Counting the levels of the log-cosh potential

In the continuum in three dimensions, H = −∇² + V(r) (ħ = 1, mass ½), with V(r) = 20 ln(cosh(r)). For E = 47, 37 and 26, limit the number N(ℓ) of levels below E with angular momentum ℓ, and the total Σ(2ℓ + 1)N(ℓ).

Limits and their constants are rounded outwards to the digits shown (lower ones down, upper ones up), before being turned into whole counts. The tables' limits and the percentages come from the printed numbers.

In t = ln r, N(ℓ) counts the levels of −d²/dt² − q below −λ², where λ = ℓ + ½ and q = r²(E − V). At E = 47, q = 47r² − 20r² ln(cosh(r)), which peaks at r ≈ 2.0 and vanishes at 3.04. As q ≤ 82.1 ≤ 9.5², only ℓ ≤ 8 can count (Hardy). Each nodal interval needs its own share of ∫q₊^p dt, where q₊ = max(q, 0) (Bargmann for p = 1, otherwise Glaser–Martin–Grosse–Thirring):
∫q₊ dt ≈ 89.512, times 1/2, gives N ≤ 44.76/λ
∫q₊² dt ≈ 4973.5, times 3/16, gives N ≤ 932.6/λ³
∫q₊⁴ dt ≈ 2.3202×10⁷, times 945/8192, gives N ≤ 2677000/λ⁷
∫√q₊ dt ≈ 15.209, times 2/π, gives N ≤ 9.69, as V is monotonic (Calogero–Cohn)
Solvable wells in t, with y ∝ r^b, give both limits. Morse's c + A(2y − y²) has ⌈(√A − √(λ² − c))/|b| − ½⌉ levels. A negative count means none. Interval arithmetic proves:
(a) Aimed at ℓ = 6, y = (r/2)² allows q ≥ −0.3 + 82(2y − y²), so N ≥ ⌈4.027 − √(λ² + 0.3)/2⌉.
(b) Aimed at ℓ = 0, y = (r/2.1)² allows q ≥ 80(2y − y²), so N ≥ ⌈3.972 − λ/2⌉.
(c) Aimed at ℓ = 0, y = (r/2)^(3/2) allows q ≤ 84(2y − y²), so N ≤ ⌈5.611 − 2λ/3⌉.
The table has the three integral limits that depend on λ, which are to be rounded down, and the lettered ones, which are to be rounded up. Then come the range that all the limits prove, Calogero and Cohn's included, and the true N from a validated node count.
ℓ | p=1 | p=2 | p=4 | (a) | (b) | (c) | proved | N
0 | 89.6 | 7470 | 343000000 | 3.65 | 3.72 | 5.28 | 4–6 | 5
1 | 29.9 | 277 | 157000 | 3.22 | 3.22 | 4.62 | 4–5 | 4
2 | 17.91 | 59.7 | 4390 | 2.74 | 2.72 | 3.95 | 3–4 | 4
3 | 12.8 | 21.8 | 417 | 2.25 | 2.22 | 3.28 | 3–4 | 3
4 | 9.95 | 10.3 | 71.7 | 1.76 | 1.72 | 2.62 | 2–3 | 3
5 | 8.14 | 5.61 | 17.6 | 1.26 | 1.22 | 1.95 | 2 | 2
6 | 6.89 | 3.40 | 5.47 | 0.76 | 0.72 | 1.28 | 1–2 | 1
7 | 5.97 | 2.22 | 2.01 | 0.26 | 0.22 | 0.62 | 1 | 1
8 | 5.27 | 1.52 | 0.84 | −0.24 | −0.28 | −0.05 | 0 | 0
The total, 135, is bracketed by 4 + 12 + 15 + 21 + 18 + 22 + 13 + 15 = 120 and 6 + 15 + 20 + 28 + 27 + 22 + 26 + 15 = 159. For ℓ ≤ 8, Bargmann alone allows 752, and all the integrals 349. Numerically, as λ rises from ½, N drops at λ ≈ 0.68, 2.63, 4.52, 6.37 and 8.17. These have Σλ ≈ 22.37 and Σλ³ ≈ 914.7, which are 50% and 98% of their Lieb–Thirring limits, 44.76 and 932.6.

At E = 37, q = 37r² − 20r² ln(cosh(r)), which peaks at r ≈ 1.7 and vanishes at 2.54. As q ≤ 46.85 ≤ 7.5², only ℓ ≤ 6 can count. The integrals are about 50.508, 1598.94, 2426600 and 11.387, so N ≤ 25.26/λ, 299.9/λ³, 280000/λ⁷ and 7.25.
(a) Aimed at ℓ = 0, y = (r/1.7)² allows q ≥ 45(2y − y²), so N ≥ ⌈2.854 − λ/2⌉.
(b) Aimed at ℓ = 0, y = (r/1.7)^(3/2) allows q ≤ 47(2y − y²), so N ≤ ⌈4.071 − 2λ/3⌉.
ℓ | p=1 | p=2 | p=4 | (a) | (b) | proved | N
0 | 50.6 | 2400 | 35900000 | 2.60 | 3.74 | 3–4 | 3
1 | 16.9 | 88.9 | 16400 | 2.10 | 3.08 | 3–4 | 3
2 | 10.2 | 19.2 | 459 | 1.60 | 2.41 | 2–3 | 2
3 | 7.22 | 6.995 | 43.6 | 1.10 | 1.74 | 2 | 2
4 | 5.62 | 3.30 | 7.50 | 0.60 | 1.08 | 1–2 | 1
5 | 4.60 | 1.81 | 1.84 | 0.10 | 0.41 | 1 | 1
6 | 3.89 | 1.10 | 0.58 | −0.40 | −0.26 | 0 | 0
The total, 56, is bracketed by 3 + 9 + 10 + 14 + 9 + 11 = 56 and 4 + 12 + 15 + 14 + 18 + 11 = 74.

At E = 26, q = 26r² − 20r² ln(cosh(r)), which peaks at r ≈ 1.3 and vanishes at 1.97. As q ≤ 21.08 ≤ 5.5², only ℓ ≤ 4 can count. The integrals are about 22.354, 317.57, 97414 and 7.5406, so N ≤ 11.18/λ, 59.55/λ³, 11240/λ⁷ and 4.81.
(a) Aimed at ℓ = 0, y = (r/1.3)² allows q ≥ 20(2y − y²), so N ≥ ⌈1.736 − λ/2⌉.
(b) Aimed at ℓ = 0, y = (r/1.3)^(3/2) allows q ≤ 22(2y − y²), so N ≤ ⌈2.627 − 2λ/3⌉.
ℓ | p=1 | p=2 | p=4 | (a) | (b) | proved | N
0 | 22.4 | 477 | 1440000 | 1.48 | 2.30 | 2–3 | 2
1 | 7.46 | 17.7 | 658 | 0.98 | 1.63 | 1–2 | 2
2 | 4.48 | 3.82 | 18.5 | 0.48 | 0.97 | 1 | 1
3 | 3.20 | 1.39 | 1.75 | −0.02 | 0.30 | 0–1 | 1
4 | 2.49 | 0.66 | 0.31 | −0.52 | −0.37 | 0 | 0
The total, 20, is bracketed by 2 + 3 + 5 = 10 and 3 + 6 + 5 + 7 = 21.